Density-matrix conditions for the cation of 1,2-dihydro-1,2-azaborine in the Pariser–Parr–Pople model

The neutral parent is C₄H₆BN, with the SMILES B1C=CC=CN1. Its six heavy atoms, numbered in that order, have one π orbital each, and the six bonds are 1–2–3–4–5–6 and 1–6. The Hamiltonian is H = −t Σ hᵢⱼ + Σ εᵢnᵢ + U Σ nᵢ↑nᵢ↓ + Σ Vᵢⱼ(nᵢ − zᵢ)(nⱼ − zⱼ), where hᵢⱼ = Σσ (c†ᵢσ cⱼσ + h.c.) hops along a bond. Here t = 2.4 eV and U = 11.26 eV. The site energy εᵢ is 9 eV on boron 1, −10 eV on nitrogen 6, and 0 elsewhere. The core charge zᵢ is 0 on atom 1, 2 on atom 6, and 1 elsewhere. The geometry is idealized as flat, with bonds of 1.4 Å and regular rings. The last sum has each pair of atoms once. At r Å apart, Vᵢⱼ is Ohno's form U/√(1 + (Ur/14.4)²) rounded to 0.01 eV, which at the shortest distances gives 7.59 eV at 1.40 Å, 5.25 eV at 2.425 Å and 4.68 eV at 2.80 Å.

We bound E₀, the lowest energy of this finite lattice model with five π electrons and any spin, by minimizing ⟨H⟩ under conditions that every two-electron density matrix obeys. The dual solutions are verified in interval arithmetic.

Bounds are rounded outwards (lower ones down, upper ones up). Gaps, gains and their percentages come from the printed numbers.

The Hückel levels are −10.859, −3.817, −1.570, 1.531, 3.796 and 9.920 eV, so five free electrons leave an open shell, with one in the orbital at −1.570 eV. The best determinant found gives E₀ ≤ −22.840 eV and a Lanczos vector of spin 1/2 over 300 determinants gives E₀ ≤ −23.450 eV, a correlation energy of 0.610 eV.

Averaged over spin rotations, the one- and two-electron density matrices have 372 distinct entries, which fix ⟨H⟩ and are tied by ⟨Σnᵢ⟩ = 5 and ⟨c†c(Σnᵢ − 5)⟩ = 0. Condition D asks for ⟨A†A⟩ ≥ 0 for every combination A of products cc, which gives blocks of 21 singlet and 15 triplet pairs. Alone, it lets all 10 electron pairs take the ground state of two electrons with the one-body terms divided by 4, after the products of charges are expanded. That energy is at least −12.2820 eV for a singlet and −12.1333 eV for a triplet, so E₀ ≥ 83.49 + 10×(−12.2820) = −39.3300 eV. This puts 3.23 electrons in one orbital.

Q does the same for c†c†, and G for c†c less a constant, with 36 charge and 36 spin operators. T1 and T2 ask for ⟨A†A + AA†⟩ ≥ 0 with A made of ccc or of c†cc, in which three-electron terms cancel; T2 has 216 spin-½ and 90 spin-3/2 operators.

conditions | largest block | seconds | E₀ ≥ | gap/correlation energy
DQ | 21 | 0.2 | −27.025 | 586%
DG | 36 | 0.4 | −23.781 | 54%
DQG | 36 | 0.5 | −23.685 | 39%
DQG + T1 | 70 | 1.0 | −23.558 | 18%
DQG + T2 terms within a bond | 42 | 0.6 | −23.685 | 39%
DQG + T2 terms on any two atoms | 96 | 0.9 | −23.663 | 35%
DQG + T1 + T2 | 216 | 7.1 | −23.510 | 9.8%
DQG at Sᶻ = ½, without the spin average | 71 | 4.3 | −23.555 | 17%

The optima found violate the missing conditions by these lowest eigenvalues, for A with a unit vector of coefficients over distinct products of spin orbitals.

optimum | Q (singlet, triplet) | G (charge, spin) | T1 (spin ½, 3/2) | T2 (spin ½, 3/2)
D | −1.3, −1.3 | −3.0, −4.8 | −1.5, −1.5 | −4.8, −4.8
DQ | imposed | −1.1, −0.49 | −0.43, −0.26 | −1.2, −0.58
DG | −0.16, −0.00078 | imposed | −0.17, −0.012 | −0.17, −0.020
DQG | imposed | imposed | −0.019, −0.011 | −0.019, −0.021
DQG + T1 | imposed | imposed | imposed | −0.0058, −0.0048

A most violated T2 operator at the DQG optimum has 0%, 54% and 46% of its weight on one, two and three atoms. Of the 0.175 eV that T1 and T2 gain together, T1 alone brings 73% and T2 within bonds 0%. Taking one block out of DQG lowers its unrounded bound (in eV) by 2.851 for G's charge block, 0.156 for G's spin block, 0.149 for D's singlets, 0.120 for D's triplets and 0.096 for Q's singlets, and by under 0.001 for Q's triplets. Some of the uncertified optimal moments compare with the trial state's as follows.

moment | DQ | DQG | all five | trial state
⟨n₁⟩ | 0.761 | 0.614 | 0.611 | 0.605
⟨n₂⟩ | 0.743 | 0.574 | 0.562 | 0.553
⟨n₃⟩ | 0.831 | 0.923 | 0.931 | 0.940
⟨n₄⟩ | 0.843 | 0.848 | 0.850 | 0.851
⟨n₅⟩ | 0.889 | 0.887 | 0.885 | 0.879
⟨n₁↑n₁↓⟩ | 0.008 | 0.034 | 0.039 | 0.040
⟨n₂↑n₂↓⟩ | 0.007 | 0.026 | 0.032 | 0.031
⟨n₃↑n₃↓⟩ | 0.018 | 0.155 | 0.167 | 0.175
⟨n₄↑n₄↓⟩ | 0.021 | 0.115 | 0.128 | 0.134
⟨n₅↑n₅↓⟩ | 0.034 | 0.116 | 0.130 | 0.132
⟨h₁₂⟩ | 0.454 | 0.709 | 0.696 | 0.683
⟨h₁₆⟩ | 0.473 | 1.172 | 1.173 | 1.176
⟨h₂₃⟩ | 0.471 | 1.056 | 1.054 | 1.053
⟨h₃₄⟩ | 0.489 | 1.379 | 1.410 | 1.444
⟨h₄₅⟩ | 0.508 | 0.945 | 0.943 | 0.929
⟨S₁·S₂⟩ | −0.020 | −0.025 | −0.011 | −0.001
⟨S₁·S₆⟩ | −0.060 | −0.205 | −0.190 | −0.183
⟨S₂·S₃⟩ | −0.033 | −0.148 | −0.134 | −0.128
⟨S₃·S₄⟩ | −0.060 | −0.277 | −0.271 | −0.275
natural occupation 2 | 1.057 | 1.886 | 1.906 | 1.943
natural occupation 3 | 0.978 | 1.040 | 1.025 | 1.000
natural occupation 4 | 0.589 | 0.058 | 0.054 | 0.050

As the electron number N varies, the first three rungs give these lower bounds.

N | best determinant | trial spin | E₀ ≤ | DQ | DG | DQG | last gap/correlation energy
4 | −16.026 | 0 | −16.466 | −18.767 | −16.797 | −16.743 | 63%
5 | −22.840 | 1/2 | −23.450 | −27.025 | −23.781 | −23.685 | 39%
6 | −22.523 | 0 | −23.285 | −29.471 | −23.456 | −23.418 | 17%
7 | −11.876 | 1/2 | −12.501 | −16.100 | −13.061 | −12.742 | 39%
8 | 5.775 | 0 | 5.309 | 3.086 | 4.626 | 5.105 | 44%